Handy–Bessis bounds for the potential −r² + 5r⁴ inside a hard wall at r = 3 (two dimensions, ℓ = 2)

A particle in two dimensions has H = ½p² + V(r) inside a hard wall at r = 3, with V = −r² + 5r⁴ and ħ = m = 1. Its angular momentum is ℓ = 2. Bound the lowest level of this sector, E₀.

Bounds, including derived ones, are rounded outwards (lower ones down, upper ones up). Widths and widening factors come from the printed numbers.

The reduced radial function u obeys −0.5u″ + Uu = Eu, with U = 1.875r⁻² − r² + 5r⁴, and vanishes at the origin like r^(5/2). The lowest state has no node, so μₜ = ∫rᵗ Gu dr, with G = r^(5/2), are the moments of a positive measure. For a test function Gh, (H − E)Gh = GR with
  R = −0.5h″ − 2.5r⁻¹h′ + (5r⁴ − r² − E)h.
At E = E₀, ∫GRu dr = −σh(3), where σ = 0.5r^(5/2) |u′| at r = 3. Taking h = rᵗ gives
  5μₜ₊₄ − μₜ₊₂ − Eμₜ − 0.5t(t + 4)μₜ₋₂ + σ·3ᵗ = 0
With μ₀ = 1, in terms of E, μ₁, μ₋₁, μ₂, μ₃ and μ₄,
  σ = E + μ₂ − 5μ₄
  μ₅ = −0.6E + 0.2Eμ₁ + 0.5μ₋₁ − 0.6μ₂ + 0.2μ₃ + 3μ₄
  μ₆ = 1.2 − 1.8E − 1.8μ₂ + 0.2Eμ₂ + 9.2μ₄
  μ₇ = −5.52E + 2.1μ₁ + 0.04Eμ₁ + 0.1μ₋₁ − 5.52μ₂ + 0.04μ₃ + 0.2Eμ₃ + 27.6μ₄

Their Hankel matrix must be positive, also when weighted by 3r⁻¹ − 1. For instance,
  μ₃μ₅ − μ₄² = −0.6Eμ₃ + 0.2Eμ₁μ₃ − 0.6μ₂μ₃ + 0.2μ₃² + 3μ₃μ₄ + 0.5μ₃μ₋₁ − μ₄² ≥ 0
Where that fails, some h has R > 0 and is not negative at a wall, which the integral above forbids at E₀. At E = 7,
  h = r² − 3r + 2.33
  h′ = 2r − 3
  h″ = 2
  R = 5r⁶ − 15r⁵ + 10.65r⁴ + 3r³ − 9.33r² + 21r − 22.31 + 7.5r⁻¹
R is positive for 0 < r < 3, with minimum 0.16 at r ≈ 0.746. As h > 0 too, the local energy E + R/h exceeds E, and E₀ > 7 (Barta).
At E = 8.82,
  h = r⁸ − 14r⁷ + 78r⁶ − 223r⁵ + 348.4r⁴ − 289.4r³ + 120r² − 40.67r + 22.656
  h′ = 8r⁷ − 98r⁶ + 468r⁵ − 1115r⁴ + 1393.6r³ − 868.2r² + 240r − 40.67
  h″ = 56r⁶ − 588r⁵ + 2340r⁴ − 4460r³ + 4180.8r² − 1736.4r + 240
  R = 5r¹² − 70r¹¹ + 389r¹⁰ − 1101r⁹ + 1655.18r⁸ − 1100.52r⁷ − 484.36r⁶ + 2591.91r⁵ − 5419.608r⁴ + 7610.678r³ − 6655.456r² + 3397.4094r − 919.82592 + 101.675r⁻¹
R is positive for 0 < r < 3, with minimum 0.013 at r ≈ 1.29. Also h > 0, so E₀ > 8.82.
At E = 11,
  h = r⁴ − 4.2r³ + 5.3r² − 0.9r − 1.43
  h′ = 4r³ − 12.6r² + 10.6r − 0.9
  h″ = 12r² − 25.2r + 10.6
  R = 5r⁸ − 21r⁷ + 25.5r⁶ − 0.3r⁵ − 23.45r⁴ + 47.1r³ − 72.87r² + 54r − 16.07 + 2.25r⁻¹
R is positive for 0 < r < 3, with minimum 0.043 at r ≈ 1.12. Here h(3) = 11.17, and h changes sign at r ≈ 1.34. Kept only where h < 0, so that hR < 0, the test function is a trial state of energy below E, so E₀ < 11.
At E = 8.98,
  h = r⁸ − 42r⁶ + 180r⁵ − 303r⁴ + 195r³ − 2.35r − 35.034
  h′ = 8r⁷ − 252r⁵ + 900r⁴ − 1212r³ + 585r² − 2.35
  h″ = 56r⁶ − 1260r⁴ + 3600r³ − 3636r² + 1170r
  R = 5r¹² − 211r¹⁰ + 900r⁹ − 1481.98r⁸ + 795r⁷ + 632.16r⁶ − 1823.15r⁵ + 3805.77r⁴ − 5798.75r³ + 4883.034r² − 2026.397r + 314.60532 + 5.875r⁻¹
R is positive for 0 < r < 3, with minimum 0.020 at r ≈ 1.09. Here h(3) = 362.916, and h changes sign at r ≈ 1.66, so E₀ < 8.98.
The table has the best bounds found as more moments are used, each with an exactly checked h. Diagonalization guides the search for E. The interval's width is relative to the first excitation energy in this sector, E₁ − E₀ ≈ 9.87.

moments up to | matrix size | E₀ | width | seconds
r⁴ | 3 | ≥ −0.1 | — | 0.06
r⁶ | 4 | ≥ 7.4 | — | 0.07
r⁸ | 5 | [7.7, 10.3] | 0.26 | 0.09
r¹⁰ | 6 | [8.67, 9.22] | 0.056 | 0.1
r¹² | 7 | [8.84, 8.96] | 0.012 | 0.1
r¹⁴ | 8 | [8.882, 8.905] | 0.0023 | 0.1
r¹⁶ | 9 | [8.8931, 8.8970] | 4.0×10⁻⁴ | 0.2
r²⁰ | 11 | [8.894683, 8.89480] | 1.2×10⁻⁵ | 0.3
r²⁴ | 13 | [8.8947255, 8.8947285] | 3.0×10⁻⁷ | 0.4

With moments up to r¹⁰: leaving out the matrix weighted by 3r⁻¹ − 1 widens the interval to [5.3, 13.0], by a factor of 14. Leaving out the sign of σ widens the interval to [8.2, 9.23], by a factor of 1.9.

Let E* be the lowest level for ℓ = 3. With test functions r^(7/2) h, and now μₜ = ∫rᵗ r^(7/2) u dr and σ = 0.5r^(7/2) |u′| at r = 3,
  R = −0.5h″ − 3.5r⁻¹h′ + (5r⁴ − r² − E)h
  5μₜ₊₄ − μₜ₊₂ − Eμₜ − 0.5t(t + 6)μₜ₋₂ + σ·3ᵗ = 0
  σ = E + μ₂ − 5μ₄
  μ₅ = −0.6E + 0.2Eμ₁ + 0.7μ₋₁ − 0.6μ₂ + 0.2μ₃ + 3μ₄
  μ₆ = 1.6 − 1.8E − 1.8μ₂ + 0.2Eμ₂ + 9.2μ₄
At E = 12.4,
  h = r⁶ − 25r⁴ + 70r³ − 47.5r² − 39.55r + 45.41
  h′ = 6r⁵ − 100r³ + 210r² − 95r − 39.55
  h″ = 30r⁴ − 300r² + 420r − 95
  R = 5r¹⁰ − 126r⁸ + 350r⁷ − 224.9r⁶ − 267.75r⁵ + 548.55r⁴ − 828.45r³ + 1043.59r² − 454.58r − 183.084 + 138.425r⁻¹
R is positive for 0 < r < 3, with minimum 0.044 at r ≈ 1.39. Also h > 0, so E* > 12.4.
At E = 13.2,
  h = r⁶ − 9.5r⁵ + 36.2r⁴ − 69.4r³ + 67.56r² − 27.81r + 1.3964
  h′ = 6r⁵ − 47.5r⁴ + 144.8r³ − 208.2r² + 135.12r − 27.81
  h″ = 30r⁴ − 190r³ + 434.4r² − 416.4r + 135.12
  R = 5r¹⁰ − 47.5r⁹ + 180r⁸ − 337.5r⁷ + 288.4r⁶ + 55.75r⁵ − 574.418r⁴ + 1205.14r³ − 1617.1884r² + 1303.992r − 558.91248 + 97.335r⁻¹
R is positive for 0 < r < 3, with minimum 0.0021 at r ≈ 1.20. Here h(3) = 4.9064, and h changes sign at r ≈ 0.0579 and 1.66, so E* < 13.2.
Moments up to r²⁴ put E* in [12.9459426, 12.9459481], and E* − E₀ in [4.0512141, 4.0512226].